Two-electron density-matrix bounds for ArO⁺ at 2.5 Å, (9e, 6o)

The bond is stretched from 1.72 to 2.5 Å. H is the Coulomb Hamiltonian of 9 electrons in the 6 natural orbitals of a ²B₁ CASSCF/cc-pVDZ solution, with 8 inner orbitals (5 a₁, 1 b₁, 2 b₂) kept full. This finite model is defined by its integrals in double precision, and its lower bounds say nothing about the continuum.

Orbitals (C2v labels; main atomic weights):
1 (b₁): Ar 3pπ
2 (a₁): O 2sσ
3 (b₂): O 2pπ
4 (a₁): σ; Ar 3p 62%, O 2p 37%
5 (b₁): O 2pπ
6 (a₁): σ*; O 2p 62%, Ar 3p 37%

The determinant Φ with occupations |222210⟩ and unpaired spins up lies at −600.9373 hartree. E is H's lowest doublet eigenvalue, in millihartree (mEh) from there, and −E will be called the correlation energy. How closely does each positivity condition bound E, and what does it forbid?

Energy bounds are rounded outwards (lower ones down, upper ones up). The gaps and percentages that follow come from the printed numbers, and are rounded up where marked ≤ and down where marked ≥.

⟨H⟩ is linear in the one- and two-electron density matrices (the moments), so its minimum under conditions that every state obeys is a lower bound, here certified in interval arithmetic. The minimizing moments are called the optimum. With annihilators a, occupations n = a†a and their total N, ⟨B†B⟩ ≥ 0 for any linear combination B of monomials aa (D), a†a† (Q) or a†a (G). For aaa (T1) or a†aa (T2), the three-electron terms cancel in ⟨B†B + BB†⟩ ≥ 0. With S_z = S = 1/2, the sum rules are ⟨X(N↑ − 5)⟩ = ⟨X(N↓ − 4)⟩ = ⟨XS₊⟩ = 0 for X = 1 or a†a. They fix 10 ↑↑, 20 ↑↓ and 6 ↓↓ electron pairs, and 0, 2 and 1 hole pairs. The 314 distinct moments fill blocks of these sizes.
operators | A₁ | A₂ | B₁ | B₂
D, Q, ΔS_z = 0 | 14 | 4 | 12 | 6
D, Q, ΔS_z = ±1 | 4 | 2 | 6 | 3
G, ΔS_z = 0 | 28 | 8 | 24 | 12
G, ΔS_z = ±1 | 14 | 4 | 12 | 6
T1, ΔS_z = ±1/2 | 27 | 18 | 28 | 17
T1, ΔS_z = ±3/2 | 4 | 6 | 6 | 4
T2, ΔS_z = ±1/2 | 99 | 54 | 96 | 57
T2, ΔS_z = ±3/2 | 27 | 18 | 28 | 17

H couples Φ by V = 229 mEh to a function with occupations |222012⟩ that lies Δ = 383 above it, so those two alone reach about Δ/2 − √(V² + Δ²/4) = −107. Full CI (22 ²B₁ functions) gives a state Ψ with the leading weights |222210⟩ 0.734, |222012⟩ 0.160, |222111⟩ 0.101, |220212⟩ 0.0028, |202212⟩ 0.0011, |122121⟩ 0.00044 and occupations 1.999, 1.998, 1.994, 1.578, 1.001, 0.430. Ψ proves E ≤ −121.8260 and is numerically exact, so a lower bound's gap to that is its own slack. Among cheaper upper bounds, CISD (17 functions) gives −121.661, with excitations counted by orbital occupations.

In the ladder, Pauli caps each spin orbital at one electron. An eigenvalue is the least value of a condition's mean square over B with coefficients of norm 1, and the last column has those below −10⁻⁵ of the next two conditions, at each optimum.
conditions | E ≥ | gap | gap over −E | seconds | eigenvalues
D | −7909 | 7787.174 | 6392% | 0.06 | Q −3.5, G −16
D+Pauli | −5792 | 5670.174 | 4654% | 0.05 | Q −1.0, G −6.1
DQ | −144.8 | 22.974 | 19% | 0.07 | G −0.34, T1 −0.22
DG | −224.4 | 102.574 | 84% | 0.09 | Q −0.24, T1 −0.087
DQG | −121.8610 | 0.0350 | 0.029% | 0.2 | T1 −0.00015, T2 −0.00090
DQG+T1 | −121.8609 | 0.0349 | 0.029% | 0.3 | T2 −0.00090
DQG+T2 | −121.8261 | 0.0001 | ≤ 0.000083% | 0.9 | –
DQG+T1+T2 | −121.8261 | 0.0001 | ≤ 0.000083% | 1 | –

D alone lets orbital 2 [O 2sσ] hold 4.06 electrons, and Pauli closes 27% of the D gap.

The D+Pauli optimum violates Q, for example on orbital 1 [Ar 3pπ]. For B = a†₁↑a†₁↓, B†B = (1−n₁↑)(1−n₁↓) = 1 − n₁↑ − n₁↓ + n₁↑n₁↓ has the rounded mean 0.000 in Ψ, but −0.993 in that optimum. In all, Q closes 99.6% of the D+Pauli gap. Imposing this inequality alone gives E ≥ −5103, or 12% of the gain from Q.

The DQ optimum violates G, for example on orbitals 1 [Ar 3pπ] and 5 [O 2pπ]. For B = a†₁↑a₅↓, B†B = (1−n₁↑)n₅↓ = n₅↓ − n₁↑n₅↓ has the rounded mean 0.000 in Ψ, but −0.156 in that optimum. In all, G closes 99.8% of the DQ gap. Imposing this inequality alone gives E ≥ −142.1, or 12% of the gain from G. All of G on these 2 orbitals gives E ≥ −142.0, or 12% of that gain.

Q closes 99.97% of the DG gap. Its eigenvalue −0.24 at that optimum belongs to B = 0.63 a†₃↑a†₃↓ + 0.44 a†₅↑a†₅↓ + 0.40 a†₂↑a†₂↓ + 0.32 a†₆↑a†₆↓ + 0.28 a†₄↑a†₄↓ + …

T1 adds next to nothing to DQG.

The DQG optimum violates T2, for example on orbitals 2 [O 2sσ] and 3, 5 [O 2pπ]. Take B₁ = a†₂↑a₅↓a₃↓ and B₂ = a†₃↑a₅↓a₂↓ (braces are anticommutators).
rounded mean of | Ψ | DQG
{B₁†, B₁} = (1−n₂↑)n₃↓n₅↓ + n₂↑(1−n₃↓)(1−n₅↓) = n₂↑ − n₂↑n₃↓ − n₂↑n₅↓ + n₃↓n₅↓ | 0.00279 | 0.00311
{B₂†, B₂} = n₂↓(1−n₃↑)n₅↓ + (1−n₂↓)n₃↑(1−n₅↓) | 0.00123 | 0.00075
{B₁†, B₂} = −[n₅↓ + (1−n₅↓)]a†₃↑a†₃↓a₂↓a₂↑ = −a†₃↑a†₃↓a₂↓a₂↑ | −0.00178 | −0.00180
In the last column the cross term's size exceeds the Cauchy–Schwarz limit √(0.00311×0.00075) = 0.00153. For B = B₁ + 2B₂, ⟨B†B + BB†⟩ = 0.00311 + 4×0.00075 − 4×0.00180 = −0.00109, against 0.00059 in Ψ. In all, T2 closes 99.7% of the DQG gap. Imposing this 2×2 block alone gives E ≥ −121.8559, or 15% of the gain from T2. All of T2 on these 3 orbitals gives E ≥ −121.8554, or 16% of that gain.

T2 closes 99.7% of the DQG+T1 gap. Its eigenvalue −0.00090 at that optimum belongs to B = 0.41 n₂↓a₄↓ − 0.38 n₁↓a₄↓ + 0.35 n₅↓a₄↓ − 0.35 n₆↓a₄↓ − 0.29 n₆↑a₄↓ + …

The optima's moments, here and above, are uncertified. In this selection, n with no arrow counts both spins, and S is an orbital's spin.
rounded mean of | Ψ | DQG+T1+T2 | DQG+T1 | DQG | DQ
n₁ | 1.999 | 1.999 | 1.998 | 1.998 | 1.569
n₂ | 1.998 | 1.998 | 1.997 | 1.997 | 1.997
n₃ | 1.994 | 1.994 | 1.994 | 1.994 | 1.981
n₄ | 1.578 | 1.578 | 1.578 | 1.578 | 1.694
n₅ | 1.001 | 1.001 | 1.001 | 1.001 | 1.009
n₆ | 0.430 | 0.430 | 0.430 | 0.430 | 0.750
a†₆↑a†₆↓a₄↓a₄↑ | −0.342 | −0.342 | −0.342 | −0.342 | −0.239
a†₆↑a†₆↓a₃↓a₃↑ | −0.045 | −0.045 | −0.045 | −0.045 | −0.064
a†₆↑a†₆↓a₂↓a₂↑ | −0.029 | −0.029 | −0.029 | −0.029 | −0.024
S₄·S₅ | −0.051 | −0.051 | −0.051 | −0.051 | −0.047
S₅·S₆ | −0.050 | −0.050 | −0.050 | −0.050 | 0.031

So −121.8261 ≤ E ≤ −121.8260. CISD provably holds at least 121.661/121.8610 ≥ 99.8% of the correlation energy by DQG, and 121.661/121.8261 ≥ 99.8% by DQG+T1+T2.